Barta's bound for the XXZ model on a Möbius ladder with 9 rungs

For 18 spins 1/2, H = Σ (SᵢˣSⱼˣ + SᵢʸSⱼʸ + 0.5 SᵢᶻSⱼᶻ) over 27 bonds: the path 1–2–…–18, 1–10, 1–18, 2–11, 3–12, 4–13, 5–14, 6–15, 7–16, 8–17, 9–18. Bound the lowest energy E with total Sᶻ = 0, and the step from E to the lowest energy with Sᶻ = 1.

Bounds are rounded outwards (lower ones down, upper ones up) unless marked “about”. Errors and the step's range come from the printed bounds.

Rotating the sublattice {1,3,5,7,9,11,13,15,17} by π about z (Marshall) makes every exchange element −1/2, so E ≥ min Hψ/ψ for any ψ > 0 on the 48,620 configurations with 9 spins down. If a counts antiparallel bonds, ψ = 1 has Hψ/ψ = 3.375 − 0.75a. As a is at most 27 and averages 27×2×9×9/(18×17) = 243/17, −16.875 ≤ E ≤ −7.345.

Take ψ = tᵃ with t = 1.24. Exchanging an antiparallel bond's spins adds −½t^(the change in a) to the diagonal energy. The worst configuration at each a:
a | configurations | down spins of the worst | Hψ/ψ
27 | 2 | {1,3,5,7,9,11,13,15,17} | −3.375 − ½(27t⁻⁴) ≥ −9.086
23 | 108 | {1,2,4,6,8,9,12,14,16} | −2.375 − ½(6 + 4t⁻² + 13t⁻⁴) ≥ −9.426
21 | 468 | {1,3,4,6,8,10,12,14,16} | −1.875 − ½(2t² + 4 + 6t⁻² + 9t⁻⁴) ≥ −9.268
19 | 2664 | {1,2,5,6,8,9,12,13,16} | −1.375 − ½(14 + 4t⁻² + t⁻⁴) ≥ −9.888
17 | 7992 | {1,3,5,7,8,10,12,14,16} | −0.875 − ½(2t² + 15) ≥ −9.913
15 | 15,300 | {1,2,5…9,12,13} | −0.375 − ½(3t⁴ + 12) ≥ −9.922
13 | 13,968 | {1,2,3,5…9,12} | 0.125 − ½(3t⁴ + 4t² + 6) ≥ −9.497
11 | 6282 | {1…9} | 0.625 − ½(7t⁴ + 4) ≥ −9.650
9 | 1584 | {1,2,5,6,7,10,11,14,15} | 1.125 − ½(6t⁴ + 2t² + 1) ≥ −8.006
7 | 216 | {1…6,10,11,12} | 1.625 − ½(3t⁴ + 4t²) ≥ −4.997
5 | 36 | {1…5,10,11,12,13} | 2.125 − ½(2t⁴ + 2t² + 1) ≥ −2.277
So E ≥ −9.922. Raising t worsens the row a = 15, and lowering it a = 19. Numerically, those values of a hold 16% and 30% of the true state's weight.

For comparison, a star of d bonds with Sᶻ = m has its lowest level at −Δ/4 − ½√((d+1)²/4 + (Δ² − 1)m²) if |m| ≤ (d − 1)/2, where Δ = 0.5 is the zz coupling. Its polarized states, at Δd/4, lie higher. H is the sum of the stars of 3 bonds around {1,3,5,7,9,11,13,15,17}, with the minima −0.125 − 4/4, so E ≥ −9×1.125 = −10.125.

The eigenvector certifies −8.95355 ≤ E ≤ −8.95354. Barta's and Rayleigh's bounds, each optimized, with parameters counted after symmetry and errors relative to that upper end:
  tᵃ (1 parameter, 0.1 s): −9.901 (11%) and −8.651 (3.4%)
  a factor per bond (2 parameters, 0.1 s): −9.899 (11%) and −8.651 (3.4%)
  + pairs at distance 2 (4 parameters, 0.2 s): −9.624 (7.5%) and −8.825 (1.4%)
  + all pairs (8 parameters, 0.2 s): −9.325 (4.1%) and −8.898 (0.62%)
Rayleigh's best t is about 1.291, and at its unrounded value Barta's bound is about −11.1.

With 8 spins down, such functions give [−9.034, −8.673]. So by them alone the step lies between −9.034 + 8.898 = −0.136 and −8.673 + 9.325 = 0.652, which doesn't even show its sign. That sector's eigenvector certifies [−8.69737, −8.69736], and the two eigenvectors narrow the difference to [0.25617, 0.25619].